Bound states of a waveguide junction with three leads

· · · A · · · · ·
← B · C D · · E ·
· F G H I J K L M
· · N O · · P Q ·
· · · ↓ · · · ↓ ·

The lettered columns are 2, 2, 1, 1, 2, 2, 2 and 2 wide, and the rows, from the top, 1, 1, 1 and 2 high. Each arrow continues its row or column to infinity. With hard walls, bound the eigenvalues λₙ of −∇² below the continuum.

Bounds are rounded outwards (lower ones down, upper ones up). Gaps and binding energies come from the printed numbers.

The leads are 1 and 2 wide, so the continuum's edge is π²/4 = 2.467401. Hersch's method gives each shared border its own number p, and adds p∫ψ² over that border to the energy on one side and −p∫ψ² on the other, which changes nothing in total. Each piece then separates into intervals with these Robin coefficients at their ends (∞ at walls), and λ₁ is at least the lowest piece's level. The table gives each interval's two coefficients and its ground state, with rounded constants and coordinates measured within the piece, and adds up the exact levels, each rounded down.

piece | x ends: ground state | y ends: ground state | level ≥
A | (∞, ∞): sin(πx) | (−2.9, ∞): sinh(2.88(1−y)) | 9.869 − 8.306 = 1.563
B | (2.92, ∞): sin(1.35(2−x)) | (−1.1, ∞): sinh(0.553(1−y)) | 1.832 − 0.307 = 1.525
C | (∞, −0.9): sin(0.542x) | (−0.1, 2.9): sin(1.11(1−y) + 0.37) | 0.294 + 1.241 = 1.535
D | (0.9, ∞): sin(1.99(1−x)) | (−1.7, ∞): sinh(1.55(1−y)) | 3.978 − 2.418 = 1.560
E | (∞, ∞): sin(πx/2) | (−1.3, ∞): sinh(0.978(1−y)) | 2.467 − 0.956 = 1.511
F | (∞, −1.7): sinh(1.70x) | (∞, 1.1): sin(2.06y) | −2.877 + 4.247 = 1.370
G | (1.7, −1): sinh(0.990x + 0.67) | (0, ∞): cos(πy/2) | −0.981 + 2.467 = 1.486
H | (1, −0.2): cos(0.686x − 0.97) | (1, 0.1): cos(0.929y − 0.82) | 0.470 + 0.863 = 1.333
I | (0.2, −1.8): cosh(1.87x + 0.11) | (∞, 1.7): sin(2.22y) | −3.499 + 4.944 = 1.445
J | (1.8, −2.9): cosh(2.90x + 0.73) | (∞, ∞): sin(πy) | −8.411 + 9.869 = 1.458
K | (2.9, −0.4): sin(0.183x + 0.063) | (−0.5, ∞): sin(1.17(1−y)) | 0.033 + 1.358 = 1.391
L | (0.4, 2.9): sin(0.859(2−x) + 0.29) | (−0.2, 1.3): sin(0.780(1−y) + 0.54) | 0.738 + 0.607 = 1.345
M | (−2.9, ∞): sinh(2.90(2−x)) | (∞, ∞): sin(πy) | −8.410 + 9.869 = 1.459
N | (∞, 0.1): sin(0.844x) | (∞, 0): sin(πy/4) | 0.712 + 0.616 = 1.328
O | (−0.1, ∞): sin(1.50(1−x)) | (2.92, −1): sinh(0.980y + 0.35) | 2.263 − 0.962 = 1.301
P | (∞, −0.3): sin(0.526x) | (∞, 0.5): sin(1.01y) | 0.277 + 1.028 = 1.305
Q | (0.3, ∞): sin(0.940(2−x)) | (1.07, 0.2): sin(0.658y + 0.55) | 0.883 + 0.432 = 1.315

The leads at B and O, with p = −2.92, have π² − 2.92² ≥ 1.343 and the lead at Q, with p = −1.07, has π²/4 − 1.07² ≥ 1.322. So λ₁ ≥ 1.301.

Cutting off a lead 1.5 widths down with a Robin wall of coefficient κ leaves a tail that costs at least its threshold minus κ². So λₙ is at least the smaller of that and the cut region's n-th level, which finite elements bound by Lehmann–Goerisch. The same functions, with tails that decay at the rate κ, give upper bounds. Binding is the edge minus the upper bound.

n | widest lead's κ | lower | upper | binding/edge | gap/binding
1 | 1.019 | 1.42724 | 1.42726 | 42.2% | 0.0019%
2 | 0.6333 | 2.06620 | 2.06623 | 16.3% | 0.0075%

Neumann cuts at the arrows' tails (Robin ones in narrower leads) leave level 3 at or above 2.951, so exactly two levels lie below the edge. The maps give the trial probabilities in percent (uncertified), with the sign of ψ, or ± where both signs matter.

n = 1, with 3% in the leads:
 ·  · <1  ·  ·  ·  ·  ·
<1  · <1 <1  ·  ·  1  ·
<1 <1 <1 <1 <1  7 16 <1
 · <1 <1  ·  · 28 45  ·

n = 2, with under 1% in the leads:
  ·   ·  <1   ·   ·   ·   ·   ·
 <1   ·  +1  <1   ·   ·  <1   ·
 <1 +16  +7  +1  <1  <1  <1  <1
  · +59 +16   ·   ·  <1  <1   ·